Three lower bounds compared for a quadratic-plus-quartic potential in three dimensions

(a) A particle in three dimensions has H = −∇² + V with V = 9r⁴ − r²/4 (ħ²/2m = 1). E₀ is its lowest energy with angular momentum ℓ = 1. Bound E₀ by a solvable potential, by a factorization and by Temple's inequality.
(b) As in (a), with V = 9r⁴ − r²/2.

Bounds are rounded outwards (lower ones down, upper ones up). Gaps, percentages and ratios of misses come from the rounded numbers as printed.

(a) Writing ψ = rYf(r), with Y a spherical harmonic, makes f a radial function in 5 dimensions, with ∇²f = f″ + 4f′/r and weight r⁴.

The harmonic potential V₀ = 49r²/4 has levels eₙ = (7/2)(4n + 5). Since
  V − V₀ + 35/8 = 9r⁴ − 25r²/2 + 35/8 = 9(r² − 25/36)² + 5/144 ≥ 0
min–max gives E₀ ≥ 35/2 − 35/8 = 105/8.

For real W(r), integrating ‖f′ + Wf‖² by parts gives H = A†A + U, with A = d/dr + W and U = V + div W − W², where div W = W′ + 4W/r (it is enough to treat f that vanish near r = 0). As A†A ≥ 0, E₀ ≥ inf U, and a number lies under U if the difference can be written with no negative term. With W = kr² + br + a, U = (9 − k²)r⁴ − 2bkr³ − (2ak + b² + 1/4)r² + (6k − 2ab)r + 5b − a² + 4a/r, and inf U is largest near a = 0.386, b = 1.37 and k = 2.27. For W = 9r²/4 + 7r/5 + 3/8,
  div W = 27r/2 + 7 + 3/(2r) and W² = 81r⁴/16 + 63r³/10 + 1459r²/400 + 21r/20 + 9/64
  U = 63r⁴/16 − 63r³/10 − 1559r²/400 + 249r/20 + 439/64 + 3/(2r)
  r(U − 931/64) = 63r⁵/16 − 63r⁴/10 − 1559r³/400 + 249r²/20 − 123r/16 + 3/2 = (r − 1)²[(r − 1/2)²(63r/16 + 2059/384) + (289/1920)(r − 35/34)²] + r³/400 ≥ 0
so E₀ ≥ 931/64 > 14.546.

Let E₁ be the next level in this sector. The harmonic potential V₀ = 16r² has levels eₙ = 4(4n + 5). Since
  V − V₀ + 59/8 = 9r⁴ − 65r²/4 + 59/8 = 9(r² − 65/72)² + 23/576 ≥ 0
min–max gives E₁ ≥ 36 − 59/8 = 229/8. If E₁ ≥ ρ, then (H − E₀)(H − ρ) ≥ 0, so a state of mean energy η < ρ and variance σ² gives Temple's bounds η − σ²/(ρ − η) ≤ E₀ ≤ η.

For f = φ = e^(−2r²), (H − 20)f = (9r⁴ − 65r²/4)φ. Averaging over the normalized φ², ⟨rⁿ⁺²⟩/⟨rⁿ⟩ = (n + 5)/8, so ⟨r²⟩ = 5/8, ⟨r⁴⟩ = 35/64, ⟨r⁶⟩ = 315/512 and ⟨r⁸⟩ = 3465/4096. Then
  (f, (H − 20)f) = ⟨9r⁴ − 65r²/4⟩ = 315/64 − 325/32 = −335/64
  ‖(H − 20)f‖² = ⟨81r⁸ − 585r⁶/2 + 4225r⁴/16⟩ = 280665/4096 − 184275/1024 + 147875/1024 = 135065/4096
so η = 20 − 335/64 = 945/64 and σ² = 135065/4096 − (335/64)² = 2855/512. Thus E₀ ≥ 945/64 − (2855/512)/(229/8 − 945/64) > 14.363.

So 14.546 ≤ E₀ ≤ 14.766, a gap of 1.5% of the height above the bottom of the well (14.6). Numerically (uncertified) E₀ ≈ 14.6254. On the same scale the lower bounds 13.125, 14.546 and 14.363 miss it by 10%, 0.54% and 1.8%, and the upper by 0.96%. Here the factorization comes 0.2624/0.0794 ≈ 3.3 times closer than Temple's inequality.

(b) The harmonic potential V₀ = 49r²/4 has levels eₙ = (7/2)(4n + 5). Since
  V − V₀ + 289/64 = 9r⁴ − 51r²/4 + 289/64 = 9(r² − 17/24)² ≥ 0
min–max gives E₀ ≥ 35/2 − 289/64 = 831/64.

With W = kr² + br + a, U = (9 − k²)r⁴ − 2bkr³ − (2ak + b² + 1/2)r² + (6k − 2ab)r + 5b − a² + 4a/r, and inf U is largest near a = 0.389, b = 1.32 and k = 2.29. For W = 34r²/15 + 41r/30 + 11/30,
  div W = 68r/5 + 41/6 + 22/(15r) and W² = 1156r⁴/225 + 1394r³/225 + 353r²/100 + 451r/450 + 121/900
  U = 869r⁴/225 − 1394r³/225 − 403r²/100 + 5669r/450 + 6029/900 + 22/(15r)
  r(U − 1439/100) = 869r⁵/225 − 1394r⁴/225 − 403r³/100 + 5669r²/450 − 3461r/450 + 22/15 = (r − 1/2)²[(r − 1)²(869r/225 + 4879/2475) + (8464/2475)(r − 195/184)²] + (1/25)(r − 7/12)² ≥ 0
so E₀ ≥ 1439/100 = 14.39.

The harmonic potential V₀ = 16r² has levels eₙ = 4(4n + 5). Since
  V − V₀ + 38/5 = 9r⁴ − 33r²/2 + 38/5 = 9(r² − 11/12)² + 3/80 ≥ 0
min–max gives E₁ ≥ 36 − 38/5 = 142/5.

For f = φ = e^(−2r²), (H − 20)f = (9r⁴ − 33r²/2)φ. Averaging over the normalized φ², ⟨rⁿ⁺²⟩/⟨rⁿ⟩ = (n + 5)/8, so ⟨r²⟩ = 5/8, ⟨r⁴⟩ = 35/64, ⟨r⁶⟩ = 315/512 and ⟨r⁸⟩ = 3465/4096. Then
  (f, (H − 20)f) = ⟨9r⁴ − 33r²/2⟩ = 315/64 − 165/16 = −345/64
  ‖(H − 20)f‖² = ⟨81r⁸ − 297r⁶ + 1089r⁴/4⟩ = 280665/4096 − 93555/512 + 38115/256 = 142065/4096
so η = 20 − 345/64 = 935/64 and σ² = 142065/4096 − (345/64)² = 45/8. Thus E₀ ≥ 935/64 − (45/8)/(142/5 − 935/64) > 14.201.

So 14.390 ≤ E₀ ≤ 14.610, a gap of 1.5% of the height above the bottom of the well (14.5). Numerically (uncertified) E₀ ≈ 14.4638. On the same scale the lower bounds 12.984, 14.390 and 14.201 miss it by 10%, 0.51% and 1.8%, and the upper by 1.0%. Here the factorization comes 0.2628/0.0738 ≈ 3.6 times closer than Temple's inequality.